Lowest level of a double bend of a quantum well with 250 meV barriers

In this cross-section the outer rectangles reach to infinity. The inner columns are 5, 3 and 6 nm wide, and the inner row is 8 nm high.

  1   [2]   3    4    5
  6   [7]  [8]  [9]  10
 11   12   13  [14]  15

Brackets mark the well material, with V = 0 and effective mass m = 0.045. Elsewhere V = 250 meV and m = 0.08. Bound the lowest level E of −∇·c∇ + V in the plane, where c = (38.1/m) meV·nm², and its binding energy below the continuum of the quantum wells. Where is the coarse lower bound's slack?

Bounds, including those on the binding energy, are rounded outwards (lower ones down, upper ones up). Gaps and binding energies come from the printed bounds.

In meV and nm, c = 846.7 in the well and 476.3 outside. Motion along any one column or row costs at least that line's one-dimensional lowest level ε.

line | well widths | ε ≥
column 1, 6, 11 | no well | 250
column 2, 7, 12 | unbounded | 0
column 3, 8, 13 | 8 nm | 50.6
column 4, 9, 14 | unbounded | 0
column 5, 10, 15 | no well | 250
row 1, 2, 3, 4, 5 | 5 nm | 86.6
row 6, 7, 8, 9, 10 | 14 nm | 23.4
row 11, 12, 13, 14, 15 | 6 nm | 71.3

The outermost lines put the continuum's edge between 71.323 and 71.324. With ε as the potential along the other axis, and the smaller c throughout, the adiabatic bound is E ≥ 31.6 by columns and 46.0 by rows. Hard walls around a 14×8 nm rectangle give E ≤ 846.7×65π²/3136 ≤ 173.3, too high to show binding.

Hersch's method gives each shared border its own number p, and adds p∫ψ² over that border to the energy on one side and −p∫ψ² on the other, which changes nothing in total. Each rectangle then separates into intervals with these Robin coefficients at their ends (c∂ψ/∂n + pψ = 0), and E is at least the lowest rectangle's level. The table gives each interval's two coefficients and its ground state, with rounded constants and coordinates measured within the rectangle, and adds up the exact levels, each rounded down.

rectangle | x ends: ground state | y ends: ground state | level ≥
1 | (open, −295): exp(0.619x) | (−50, open): exp(−0.105y) | 250 − 182.8 − 5.3 = 61.9
2 | (295, 185): cos(0.299x − 0.86) | (−120, open): exp(−0.142y) | 75.5 − 17.1 = 58.4
3 | (−185, 25): cosh(0.436(3−x) + 0.12) | (−220, open): exp(−0.462y) | 250 − 90.5 − 101.7 = 57.8
4 | (−25, 215): sin(0.152(6−x) + 0.33) | (−310, open): exp(−0.651y) | 250 + 11.0 − 201.8 = 59.2
5 | (−215, open): exp(−0.451x) | (−210, open): exp(−0.441y) | 250 − 97.1 − 92.6 = 60.3
6 | (open, −315): exp(0.661x) | (210, 50): sin(0.202y + 0.43) | 250 − 208.4 + 19.5 = 61.1
7 | (315, −50): sin(0.162x + 0.41) | (305, 120): sin(0.206y + 0.52) | 22.2 + 36.0 = 58.2
8 | (50, 15): cos(0.157x − 0.36) | (175, 220): cos(0.209y − 0.78) | 20.9 + 37.0 = 57.9
9 | (−15, 315): sin(0.172(6−x) + 0.43) | (85, 310): sin(0.195(8−y) + 0.49) | 25.1 + 32.1 = 57.2
10 | (−315, open): exp(−0.661x) | (30, 210): sin(0.187(8−y) + 0.40) | 250 − 208.4 + 16.6 = 58.2
11 | (open, −215): exp(0.451x) | (open, −210): exp(0.441y) | 250 − 97.1 − 92.6 = 60.3
12 | (215, −55): sin(0.0980x + 0.21) | (open, −305): exp(0.640y) | 250 + 4.5 − 195.4 = 59.1
13 | (55, −230): cosh(0.512x + 0.23) | (open, −175): exp(0.367y) | 250 − 124.9 − 64.4 = 60.7
14 | (230, 300): cos(0.279x − 0.77) | (open, −85): exp(0.100y) | 65.9 − 8.6 = 57.3
15 | (−300, open): exp(−0.630x) | (open, −30): exp(0.0630y) | 250 − 189.0 − 1.9 = 59.1

Hence E ≥ 57.2, set by rectangle 9. Subdividing tightens this. Each row below uses the optimal p on its grid for the lower bound, and Rayleigh–Ritz with piecewise biquadratic functions for the upper one. Those end in exponential tails.

parts per inner side | per open side | numbers p | lower | upper | gap/binding | time
1 | 1 | 22 | 57.93 | 67.83 | 89% | 7 ms
2 | 2 | 104 | 59.58 | 60.78 | 11% | 20 ms
4 | 4 | 448 | 59.98 | 60.16 | 1.6% | 50 ms
8 | 8 | 1856 | 60.092 | 60.139 | 0.42% | 0.2 s
16 | 17 | 8068 | 60.125 | 60.137 | 0.11% | 0.9 s

It binds by 11.186 to 11.199 meV (the table divides by the first), where the adiabatic bound allows 25.4 and the certificate 14.2.

With undivided rectangles, the best p makes all 15 levels equal, and their Lagrange multipliers act as probabilities. On the best trial state the 15 inequalities have a total slack of 60.137 − 57.93 ≈ 2.2. The shares, uncertified, are:

rectangle | multiplier | trial probability | slack
9 | 27.6% | 30.1% | 13.3%
8 | 20.6% | 20.5% | 12.4%
7 | 18.2% | 18.9% | 8.7%
14 | 18.5% | 16.2% | 12.5%
2 | 6.7% | 5.3% | 7.7%
13 | 2.1% | 2.3% | 27.4%
3 | 1.4% | 1.4% | 14.2%
10 | 1.0% | 1.2% | 0.1%
4 | 0.7% | 1.0% | 0.8%
15 | 1.2% | 1.0% | 0.3%
6 | 0.8% | 0.9% | 0.2%
12 | 0.6% | 0.7% | 1.9%
1 | 0.5% | 0.4% | 0.2%
the other two together | 0.1% | 0.1% | 0.3%